Bounds on the lowest ²A₁ and ⁴B₂ levels of CH₂⁵⁺ (isosceles triangle with apex angle 45°, R = 1 bohr)

Three electrons move in the continuum around fixed nuclei: H(1) and H(2) are each a distance R from C, at an angle of 45°, where R = 1. In atomic units Ĥ = h₁ + h₂ + h₃ + 1/r₁₂ + 1/r₁₃ + 1/r₂₃, with h = −∇²/2 − 1/r_H(1) − 6/r_C − 1/r_H(2). Energies omit the nuclear repulsion, 1/0.765 + 2·6/1 ≈ 13.307. The point group is C2v, with H(1) at (0, 0.38, −0.69), C at (0, 0, 0.23) and H(2) at (0, −0.38, −0.69). In each of the sectors ²A₁ (totally symmetric) and ⁴B₂ (transforming like y), the levels are E₀ ≤ E₁ ≤ …, with each multiplet counted once. Enclose E₀.

Bounds are rounded outwards (lower ones and ρ down, upper ones up). Percentage gaps come from the printed numbers.

The simplest bound unites the centres. With the hydrogen-like g_A = −∇²/2 − 8/r_A, h = (1/8)g_H(1) + (3/4)g_C + (1/8)g_H(2), so dropping the repulsion and filling each g's shells gives at least −72 for doublets (1s² 2s) and −48 for quartets (1s 2s 2p). The states of h below −1.56 are counted by the eigenvalues above 1 of its Birman–Schwinger kernel. Expanding that in 1950 Sturmians, with a bound on the rest, shows that eigenvalue number 31 is at most 0.937, so there are only 30: 13×a₁ + 7×b₂ + 7×b₁ + 3×a₂. Gaussian orbitals |i⟩ approximate those, and 7×a₁ + 4×b₂ + 3×b₁ + a₂ more allow for correlation. Bounds on their residuals prove h ≥ Σ eᵢ|i⟩⟨i| − 1.56(1 − P), where P projects on all 45. These are the main ones used below, with their radius about the centre of charge, their mean inverse distance from each kind of centre (which shows where they sit) and their e:

orbital | √⟨r²⟩ | ⟨1/r_H(1)⟩ | ⟨1/r_C⟩ | e
1a₁ | 0.366 | 1.01 | 6.00 | −20.011
2a₁ | 0.804 | 1.67 | 1.50 | −7.512
1b₂ | 0.866 | 1.03 | 1.54 | −6.403
1b₁ | 0.868 | 0.92 | 1.56 | −6.261
3a₁ | 1.1 | 0.68 | 1.57 | −5.834
4a₁ | 1.3 | 1.13 | 1.03 | −3.939
2b₂ | 1.4 | 1.07 | 0.91 | −3.771
5a₁ | 1.8 | 0.76 | 0.76 | −3.370
1a₂ | 1.6 | 0.69 | 0.78 | −3.259
3b₂ | 1.9 | 0.58 | 0.74 | −3.061

Without repulsion a configuration has its bare energy, the sum of its e. Bazley's projection restores part of the repulsion: by Cauchy–Schwarz, 1/r₁₂ is at least the operator that is (Q r₁₂ Q)⁻¹ on a set Q of orbital pairs and 0 elsewhere. One use of it is to split Ĥ into pairs, as half the sum of hᵢ + hⱼ + 2/rᵢⱼ. Each term is then above −25.180 (³A₁) as a triplet and −33.527 (¹A₁) as a singlet. That gives (3/4)(−25.180 − 33.527) ≥ −44.031 for doublets, which have on average 3/2 pairs of each kind, and (3/2)(−25.180) ≥ −37.770 for quartets, whose three pairs are all triplets. With the three projected repulsions kept together, a state with an electron outside P is only known to lie above the other two electrons' bound plus that electron's −1.56. That is a ceiling on the bounds, at −36.675 − 1.56 = −38.235 for doublets and −26.309 − 1.56 = −27.869 for quartets. With all pairs in Q, the sectors with the lowest bounds are:

sector | lowest configuration | bare | configurations | E₀ ≥
²A₁ | (1a₁)² 2a₁ | −20.011 − 20.011 − 7.512 = −47.534 | 8280 | −41.784
²B₂ | (1a₁)² 1b₂ | −20.011 − 20.011 − 6.403 = −46.425 | 7716 | −40.546
²B₁ | (1a₁)² 1b₁ | −20.011 − 20.011 − 6.261 = −46.283 | 7460 | −40.375
²A₂ | (1a₁)² 1a₂ | −20.011 − 20.011 − 3.259 = −43.281 | 6904 | −38.564
⁴B₂ | 1a₁ 2a₁ 1b₂ | −20.011 − 7.512 − 6.403 = −33.926 | 3616 | −30.540
⁴B₁ | 1a₁ 2a₁ 1b₁ | −20.011 − 7.512 − 6.261 = −33.784 | 3510 | −30.387
⁴A₁ | 1a₁ 2a₁ 3a₁ | −20.011 − 7.512 − 5.834 = −33.357 | 3700 | −30.228
⁴A₂ | 1a₁ 1b₂ 1b₁ | −20.011 − 6.403 − 6.261 = −32.675 | 3364 | −29.157

The next bare energies in ²A₁ are (1a₁)² 3a₁ at −45.856, (1a₁)² 4a₁ at −43.961 and (1a₁)² 5a₁ at −43.392. The next bare energies in ⁴B₂ are 1a₁ 1b₂ 3a₁ at −32.248, 1a₁ 2a₁ 2b₂ at −31.294 and 1a₁ 2a₁ 3b₂ at −30.584. With Q limited to pairs of the lowest orbitals (46 s in all), the ceiling and the first two levels' bounds are:

orbitals | ²A₁ ceiling | E₀ ≥ | E₁ ≥ | ⁴B₂ ceiling | E₀ ≥ | E₁ ≥
2 | −38.804 | −43.079 | −42.562 | −28.003 | −32.847 | −32.250
3 | −38.801 | −43.076 | −42.557 | −28.003 | −31.095 | −30.852
4 | −38.797 | −43.072 | −42.553 | −28.003 | −31.095 | −30.852
6 | −38.737 | −42.448 | −40.848 | −27.966 | −30.816 | −30.178
9 | −38.728 | −42.412 | −40.834 | −27.951 | −30.773 | −29.453
13 | −38.725 | −42.408 | −40.828 | −27.951 | −30.735 | −29.204
30 | −38.699 | −42.363 | −40.747 | −27.937 | −30.704 | −29.144
37 | −38.608 | −42.219 | −40.595 | −27.903 | −30.623 | −29.059
45 | −38.235 | −41.784 | −40.159 | −27.869 | −30.540 | −28.974

For a normalized ψ of K symmetrized correlated Gaussians, λ = ⟨Ĥ⟩ is an upper bound and r = (Ĥ − λ)ψ is the residual. If λ < ρ ≤ E₁, then (Ĥ − E₀)(Ĥ − ρ) ≥ 0, which gives Temple's E₀ ≥ λ − ‖r‖²/(ρ − λ). Even with half its kinetic energy, h is certified to stay above −40. So with T the electrons' kinetic energy and any s > 0, Ĥ + c ≥ (T + s)/2 for c = 120 + s/2. Dividing the product by Ĥ + c discounts the residual's short wavelengths, and gives the weighted bound E₀ ≥ λ − μ(ρ + c)/(ρ − λ) for a certified μ ≥ 2⟨r|(T + s)⁻¹|r⟩. Both norms are rounded up far enough to cover the rounding of λ.

²A₁ has ρ = −40.16, s = 50 and c = 145:

K | λ | ‖r‖² | μ | Temple's bound | weighted bound | seconds
2 | −40.550 | 647 | 1.50 | −1699.6 | −443.781 | 0.2
4 | −41.117 | 443 | 0.463 | −504.1 | −91.839 | 0.4
8 | −41.351 | 326 | 0.234 | −315.1 | −61.950 | 1.0
16 | −41.454 | 204 | 0.0854 | −199.2 | −48.374 | 2.8
32 | −41.494 | 109 | 0.0212 | −123.3 | −43.161 | 7.5
64 | −41.504 | 52.5 | 0.00445 | −80.6 | −41.852 | 26
128 | −41.5058 | 23.1 | 0.000895 | −58.7 | −41.5756 | 89

In the last row ρ − λ = 1.3458, so the weighted bound subtracts 0.000895·104.84/1.3458 ≤ 0.0698.

⁴B₂ has ρ = −28.974, s = 50 and c = 145:

K | λ | ‖r‖² | μ | Temple's bound | weighted bound | seconds
2 | −29.511 | 388 | 1.11 | −752.1 | −269.342 | 0.2
4 | −30.074 | 291 | 0.425 | −294.7 | −74.903 | 0.5
8 | −30.302 | 201 | 0.191 | −181.7 | −46.990 | 1.2
16 | −30.437 | 105 | 0.0851 | −102.3 | −37.187 | 3.2
32 | −30.485 | 70.9 | 0.0270 | −77.5 | −32.559 | 9.1
64 | −30.500 | 44.2 | 0.00923 | −59.5 | −31.202 | 24
128 | −30.505 | 24.4 | 0.00224 | −46.5 | −30.675 | 96

In the last row ρ − λ = 1.531, so the weighted bound subtracts 0.00224·116.026/1.531 ≤ 0.170.

Here are the lower bounds together. In brackets is each one's gap to the best upper bound, relative to the ionization energy (the ion's ground energy, from a separate trial function, less this level's upper bound: −36.423 + 41.505 = 5.082 for ²A₁) and the mean electron repulsion (3.193 for ⁴B₂).

method | ²A₁ | ⁴B₂
united centres | −72 (600%) | −48 (548%)
bare | −47.534 (119%) | −33.926 (107%)
pairs | −44.031 (50%) | −37.770 (228%)
Bazley, 45 orbitals | −41.784 (5.5%) | −30.540 (1.1%)
Temple | −58.7 (338%) | −46.5 (501%)
weighted | −41.5756 (1.4%) | −30.675 (5.3%)
E₀ ∈ | [−41.5756, −41.5058] | [−30.540, −30.505]

⁴B₂ − ²A₁ is in [10.9658, 11.0706], and the first row whose bound on ⁴B₂ proves that order is "bare". Adding at least 13.306 for the centres puts ²A₁ above −28.270, at least 4.577 above separated ground-state C⁴⁺ + H + H⁺ (at most −(6 − 5/16)² − 1/2 ≤ −32.847, by a screened 1s² trial function). Adding at least 13.306 for the centres puts ⁴B₂ above −17.234, at least 1.766 above separated ground-state C⁵⁺ + H + H (−18 − 1/2 − 1/2 = −19). The lowest doublet is ²A₁, as the same methods give ²B₂ ≥ −40.546, ²B₁ ≥ −40.375 and ²A₂ ≥ −38.564. The lowest quartet is ⁴B₂, as the same methods give ⁴B₁ ≥ −30.387, ⁴A₁ ≥ −30.228 and ⁴A₂ ≥ −29.157. The last trial functions have these means, which are not bounds (Σ runs over the electrons or their pairs, and equivalent centres are averaged):

state | kinetic energy | r₁₂ | Σ1/rᵢⱼ | Σ1/r_H(1) | Σ1/r_C
²A₁ | 35.773 | 0.847 | 5.655 | 3.685 | 12.594
⁴B₂ | 25.247 | 1.13 | 3.193 | 3.661 | 8.604